Two bosons and an impurity in a one-dimensional trap

Two identical bosons A of mass 3 and an atom B of mass 1 move on a continuous line, each in a harmonic trap with ħ = ω = 1. Pairs repel by gδ(x − x′), with g(AA) = 1 and g(AB) = 3. E is the second level of even parity of the internal motion, without the centre of mass's ½.

Bounds are rounded outwards (lower ones down, upper ones up). Gaps come from the printed numbers.

In mass-scaled coordinates this is a plane oscillator, where a pair of reduced mass μ makes a δ line of strength γ = g√μ: 1√(3/2) = 1.2247 for AA and 3√(3/4) = 2.5981 for AB. Each ordering fills a wedge of angle φ, with cos²φ = (3/2) × (3/4)/3² = 1/8 (69.295°) for AAB and cos²φ = (3/4) × (3/4)/1² = 9/16 (41.410°) for ABA. Free levels are 1, 3, 3, 5, 5, 5, 7, 7, …, and hard cores on all three pairs give 1 + 180°/41.410° in ABA, so 3 ≤ E ≤ 5.347.

In the free states with (2, 0) and (0, 2) quanta along and across AA, √π V = 1.2247 × [[1, 0], [0, 1/2]] + 2 × 2.5981 × [[51/128, 21/128], [21/128, 99/128]] ≈ [[3.295, 0.853], [0.853, 4.631]], with eigenvalues 2.880 and 5.046, so first order estimates 3 + 2.880/√π = 4.625.

Weinstein weakens each line by letting it act on only n Hermite modes. With G their free resolvent, each negative eigenvalue of 1/γ + G(ε) is a level lifted above ε. Take ε = 3.24 and the mode exp(−x²/2), which leaves 2.74 for the motion across. On one line G = Γ(−1.12)/2Γ(−0.62) = −1.0706. Between lines √π G = Σⱼ C(2j, j) 4⁻ʲ cos²ʲφ/(2j + 1 − ε):
AA and AB: −1/2.24 − (1/16)/0.24 + (3/512)/1.76 + (5/8192)/3.76 + 6.68×10⁻⁵/5.76 + …, so the whole series gives G = −0.3968
AB and the other AB: −1/2.24 − (9/32)/0.24 + (243/2048)/1.76 + 0.0556/3.76 + 0.0274/5.76 + …, so G = −0.8622.
On AA and the normalized sum of the AB modes (whose coupling to AA gains √2), 1/γ + G = [[0.8165 − 1.0706, −0.5612], [−0.5612, 0.3849 − 1.0706 − 0.8622]], with eigenvalues −1.76 and −0.045. Of three free levels under 3.24, one can stay, so E ≥ 3.24. At 3.29, [[−0.041, −0.518], [−0.518, −1.214]] lifts one of three, too few.

Rayleigh–Ritz with polynomials in each wedge's polar coordinates gives upper bounds. Gaps are relative to the shift from 3, about 1.22.
n | trial functions | lower | upper | gap | time
1 | hard cores | 3.24 | 5.35 | 173% | 70 ms
2 | 15 | 4.11 | 4.32 | 17% | 70 ms
4 | 45 | 4.2154 | 4.2176 | 0.18% | 90 ms
8 | 91 | 4.21707 | 4.21752 | 0.037% | 0.13 s
16 | 191 | 4.21738 | 4.21752 | 0.011% | 0.20 s
32 | 305 | 4.217471 | 4.217511 | 0.0033% | 0.66 s
So 4.217471 ≤ E ≤ 4.217511. Eight modes give 3.883 without AA (whose trial ⟨V⟩ is 0.136) and 3.302 without AB (whose trial ⟨V⟩ is 0.621).

The same methods enclose the other low levels of this symmetry.
level | free | bounds (lower at n = 8) | all cores hard
lowest | 1 | [2.5389, 2.5403] | 1 + 180°/69.295° ≈ 3.598 in AAB
third | 3 | [4.4139, 4.4175] | 3 + 180°/69.295° ≈ 5.598 in AAB
fourth | 5 | [5.324238, 5.324271] | 1 + 360°/69.295° ≈ 6.195 in AAB
fifth | 5 | [6.1141, 6.1155] | 3 + 180°/41.410° ≈ 7.347 in ABA
sixth | 5 | [6.3210, 6.3277] | 5 + 180°/69.295° ≈ 7.598 in AAB

Scaling all couplings:
g(AA), g(AB) | lower at n = 16 | upper
0.1, 0.3 | 3.1605768 | 3.1605786
0.5, 1.5 | 3.729045 | 3.729118
2, 6 | 4.704591 | 4.704677
10, 30 | 5.2220344 | 5.2220354